Critical couplings of the tail 1/r⁵ + 4/r⁶ outside a hard core in two dimensions, from Birman–Schwinger traces

In the continuum in two dimensions, H = −∇² − g v(r) (ħ = 1, mass ½), with v(r) = 1/r⁵ + 4/r⁶ outside a hard core at r = 1, where the wavefunction vanishes. Bound states with |m| = 1 appear at couplings g₁ < g₂ < …. Bound the first two from the sums Tₙ = Σⱼ gⱼ⁻ⁿ, then repeat for |m| = 2 and for |m| = 3.

Bounds are rounded outwards (lower ones down, upper ones up). Percentages come from the printed numbers.

At zero energy the decaying radial function is f/r, with f″ − f′/r = −g v f and f(∞) = 1. It fits the core when the Jost function D(g) = f(1) vanishes. In f = Σ(−g)ⁿfₙ, with f₀ = 1, the step from v fₙ to fₙ₊₁ turns r^(−p) into r^(2−p)/((p − 2)p). With D = Σ(−g)ⁿdₙ:

v f₀ = 1/r⁵ + 4/r⁶
f₁ = 1/(15r³) + 1/(6r⁴)
d₁ = 1/15 + 1/6 = 7/30 ≈ 0.2333333
v f₁ = 1/(15r⁸) + 13/(30r⁹) + 2/(3r¹⁰)
f₂ = 1/(720r⁶) + 13/(1890r⁷) + 1/(120r⁸)
d₂ = 1/720 + 13/1890 + 1/120 = 251/15120 ≈ 0.01660053
v f₂ = 1/(720r¹¹) + 47/(3780r¹²) + 271/(7560r¹³) + 1/(30r¹⁴)
f₃ = 1/(71280r⁹) + 47/(453600r¹⁰) + 271/(1081080r¹¹) + 1/(5040r¹²)
d₃ = 1/71280 + 47/453600 + 271/1081080 + 1/5040 = 36761/64864800 ≈ 0.0005667327
d₄ ≈ 0.00001133799, d₅ ≈ 1.489250×10⁻⁷, d₆ ≈ 1.382394×10⁻⁹

Decimals are shown rounded, and later steps use unrounded values. D is the determinant Π(1 − g/gⱼ) of a positive kernel, so T₁ = d₁, T₂ = d₁T₁ − 2d₂, and so on by Newton's identities:

T₂ = 49/900 − 251/7560 = 803/37800 ≈ 0.02124339
T₃ = 803/162000 − 251/64800 + 36761/21621600 = 150461/54054000 ≈ 0.002783531
T₄ ≈ 0.00064949063 − 0.00035265145 + 0.00013223762 − 0.00004535197 ≈ 0.0003837248
T₅ ≈ 0.00005346612, T₆ ≈ 7.468507×10⁻⁶

Positivity means Tₙ^(−1/n) < g₁ < Tₙ₋₁/Tₙ. By Bonferroni's inequalities, the first zero of D cut off at order n is a lower bound for odd n and an upper one for even n. A validated node count gives 7.152890 < g₁ < 7.152891, and brackets give each printed bound's relative error, from the middle of that interval.

n | Tₙ^(−1/n) | Tₙ₋₁/Tₙ | zero at order n
1 | 4.28 (40%) | none | 4.28 (40%)
2 | 6.86 (4.1%) | 10.99 (54%) | none
3 | 7.108 (0.63%) | 7.64 (6.8%) | 6.83 (4.5%)
4 | 7.1448 (0.11%) | 7.26 (1.5%) | 7.193 (0.56%)
5 | 7.1512 (0.024%) | 7.177 (0.34%) | 7.1503 (0.036%)
6 | 7.15255 (0.0048%) | 7.1589 (0.084%) | 7.15302 (0.0018%)

Four traces also define a 2×2 Ritz problem, (T₁ − gT₂)(T₃ − gT₄) = (T₂ − gT₃)², or g² − 75.33831g + 491.1414 = 0. Its roots G₁ ≈ 7.2090 and G₂ ≈ 68.129 give g₁ ≤ 7.209, 1.9 times closer than T₃/T₄, and g₂ ≤ 68.2. Taking G₂⁻⁴ ≈ 4.64×10⁻⁸ out of T₄ raises that trace's bound from 7.14488 to g₁ ≥ 7.14509, which removes 2.6% of its error. Taking G₁⁻² ≈ 0.019242 out of T₂ gives g₂ ≥ 22.3, which is 20% below the node count's g₂ ≈ 27.941.

For |m| = 2, the divisor is (p − 2)(p + 2):
v f₀ = 1/r⁵ + 4/r⁶
f₁ = 1/(21r³) + 1/(8r⁴)
d₁ = 1/21 + 1/8 = 29/168 ≈ 0.1726190
v f₁ = 1/(21r⁸) + 53/(168r⁹) + 1/(2r¹⁰)
f₂ = 1/(1260r⁶) + 53/(12936r⁷) + 1/(192r⁸)
d₂ = 1/1260 + 53/12936 + 1/192 = 15677/1552320 ≈ 0.01009908
v f₂ = 1/(1260r¹¹) + 1411/(194040r¹²) + 745/(34496r¹³) + 1/(48r¹⁴)
f₃ = 1/(147420r⁹) + 1411/(27165600r¹⁰) + 149/(1138368r¹¹) + 1/(9216r¹²)
d₃ = 1/147420 + 1411/27165600 + 149/1138368 + 1/9216 ≈ 0.0002981201
d₄ ≈ 5.311091×10⁻⁶
T₂ = 841/28224 − 15677/776160 = 4967/517440 ≈ 0.009599181
T₃ = 144043/86929920 − 454633/260789760 + 333533219/372929356800 = 683339/845644800 ≈ 0.0008080686
T₄ ≈ 0.00013948803 − 0.00009694287 + 0.00005146121 − 0.00002124436 ≈ 0.00007276201
Then g² − 105.6119g + 1040.962 = 0, so 10.827 ≤ g₁ ≤ 11.01 and, from T₂, 27.3 ≤ g₂ ≤ 94.7.

For |m| = 3, the divisor is (p − 2)(p + 4):
v f₀ = 1/r⁵ + 4/r⁶
f₁ = 1/(27r³) + 1/(10r⁴)
d₁ = 1/27 + 1/10 = 37/270 ≈ 0.1370370
v f₁ = 1/(27r⁸) + 67/(270r⁹) + 2/(5r¹⁰)
f₂ = 1/(1944r⁶) + 67/(24570r⁷) + 1/(280r⁸)
d₂ = 1/1944 + 67/24570 + 1/280 = 3013/442260 ≈ 0.006812735
v f₂ = 1/(1944r¹¹) + 529/(110565r¹²) + 1423/(98280r¹³) + 1/(70r¹⁴)
f₃ = 1/(262440r⁹) + 529/(17690400r¹⁰) + 1423/(18378360r¹¹) + 1/(15120r¹²)
d₃ = 1/262440 + 529/17690400 + 1423/18378360 + 1/15120 ≈ 0.0001772792
d₄ ≈ 2.848867×10⁻⁶
T₂ = 1369/72900 − 3013/221130 = 34189/6633900 ≈ 0.005153680
T₃ = 1264993/1791153000 − 111481/119410200 + 2262053/4253277600 ≈ 0.0003044857
T₄ ≈ 0.00004172582 − 0.00003511066 + 0.00002429382 − 0.00001139547 ≈ 0.00001951351
Then g² − 140.6586g + 1930.706 = 0, so 15.046 ≤ g₁ ≤ 15.42 and, from T₂, 32.5 ≤ g₂ ≤ 125.3.

In these two cases node counts give g₁ ≈ 10.853 and 15.105, and g₂ ≈ 35.443 and 43.491, so g₂/g₁ goes from 3.91 to 3.27 and 2.88. Bargmann's 1/T₁ now falls short of g₁ by 47% and 52%, and T₂^(−1/2) by 6.0% and 7.8%. Since 15.42 < 22.3, the first |m| = 3 level binds before the second |m| = 1 level.